Moments of a positive wave function for a sextic potential in three dimensions

(a) A particle in three dimensions has H = −∇² + V with V = r⁶/4 + r⁴ + 6r² (ħ²/2m = 1). E₀ is its lowest energy with angular momentum ℓ = 2. Enclose E₀ by the method of Handy and Bessis, with no trial state.
(b) As in (a), with V = r⁶ + 2r⁴ + 6r².

Bounds are rounded outwards (lower ones down, upper ones up). Gaps and percentages come from the rounded numbers as printed.

(a) Writing ψ = r²Yf(r), with Y a spherical harmonic, makes f a radial function in 7 dimensions, with ∇²f = f″ + 6f′/r and weight r⁶.

The lowest eigenfunction f is positive, so μₙ = (r²ⁿ e^(−r⁴/8 − r²/2), f) are moments of a positive measure; set μ₀ = 1. Moving H onto the test function gives Eμₙ = (H(r²ⁿ e^(−r⁴/8 − r²/2)), f), which fixes each next moment.

Eμ₀ = 7μ₀ + 19μ₁/2 gives μ₁ = (2E − 14)/19. Now μ₁ ≥ 0, that is E ≥ 7.

Eμ₁ = −14μ₀ + 11μ₁ + 23μ₂/2 gives μ₂ = (4E² − 72E + 840)/437. By Cauchy–Schwarz, μ₀μ₂ − μ₁² ≥ 0, that is −4E² − 20E + 2863 ≥ 0. Its real zeros are near −29.4 and 24.370. It is negative for E ≥ 24.4, so E₀ < 24.4.

Eμ₂ = −36μ₁ + 15μ₂ + 27μ₃/2 gives μ₃ = (8E³ − 264E² + 7152E − 48384)/11799. By Cauchy–Schwarz, μ₁μ₃ − μ₂² ≥ 0, that is −4E⁴ + 52E³ + 5787E² − 78918E − 216972 ≥ 0. Its real zeros are near −37.9, −2.35, 16.578 and 36.7. It is negative on [7, 16.5], so E₀ > 16.5.

So 16.5 ≤ E₀ ≤ 24.4, a gap of 40% of the height above the bottom of the well. Numerically (uncertified) E₀ ≈ 19.91. On the same scale the lower bounds 7.0 and 16.5 miss it by 65% and 17%, and the upper by 23%.

(b) The lowest eigenfunction f is positive, so μₙ = (r²ⁿ e^(−r⁴/4 − r²/2), f) are moments of a positive measure; set μ₀ = 1. Moving H onto the test function gives Eμₙ = (H(r²ⁿ e^(−r⁴/4 − r²/2)), f), which fixes each next moment.

Eμ₀ = 7μ₀ + 14μ₁ gives μ₁ = (E − 7)/14. Now μ₁ ≥ 0, that is E ≥ 7.

Eμ₁ = −14μ₀ + 11μ₁ + 18μ₂ gives μ₂ = (E² − 18E + 273)/252. By Cauchy–Schwarz, μ₀μ₂ − μ₁² ≥ 0, that is 735 − E² ≥ 0. Its real zeros are near −27.1 and 27.111. It is negative for E ≥ 27.2, so E₀ < 27.2.

Eμ₂ = −36μ₁ + 15μ₂ + 22μ₃ gives μ₃ = (E³ − 33E² + 1191E − 8631)/5544. By Cauchy–Schwarz, μ₁μ₃ − μ₂² ≥ 0, that is −E⁴ + 18E³ + 1614E² − 22302E − 138033 ≥ 0. Its real zeros are near −37.8, −4.70, 18.546 and 41.9. It is negative on [7, 18.5], so E₀ > 18.5.

So 18.5 ≤ E₀ ≤ 27.2, a gap of 39% of the height above the bottom of the well. Numerically (uncertified) E₀ ≈ 22.44. On the same scale the lower bounds 7.0 and 18.5 miss it by 69% and 18%, and the upper by 21%.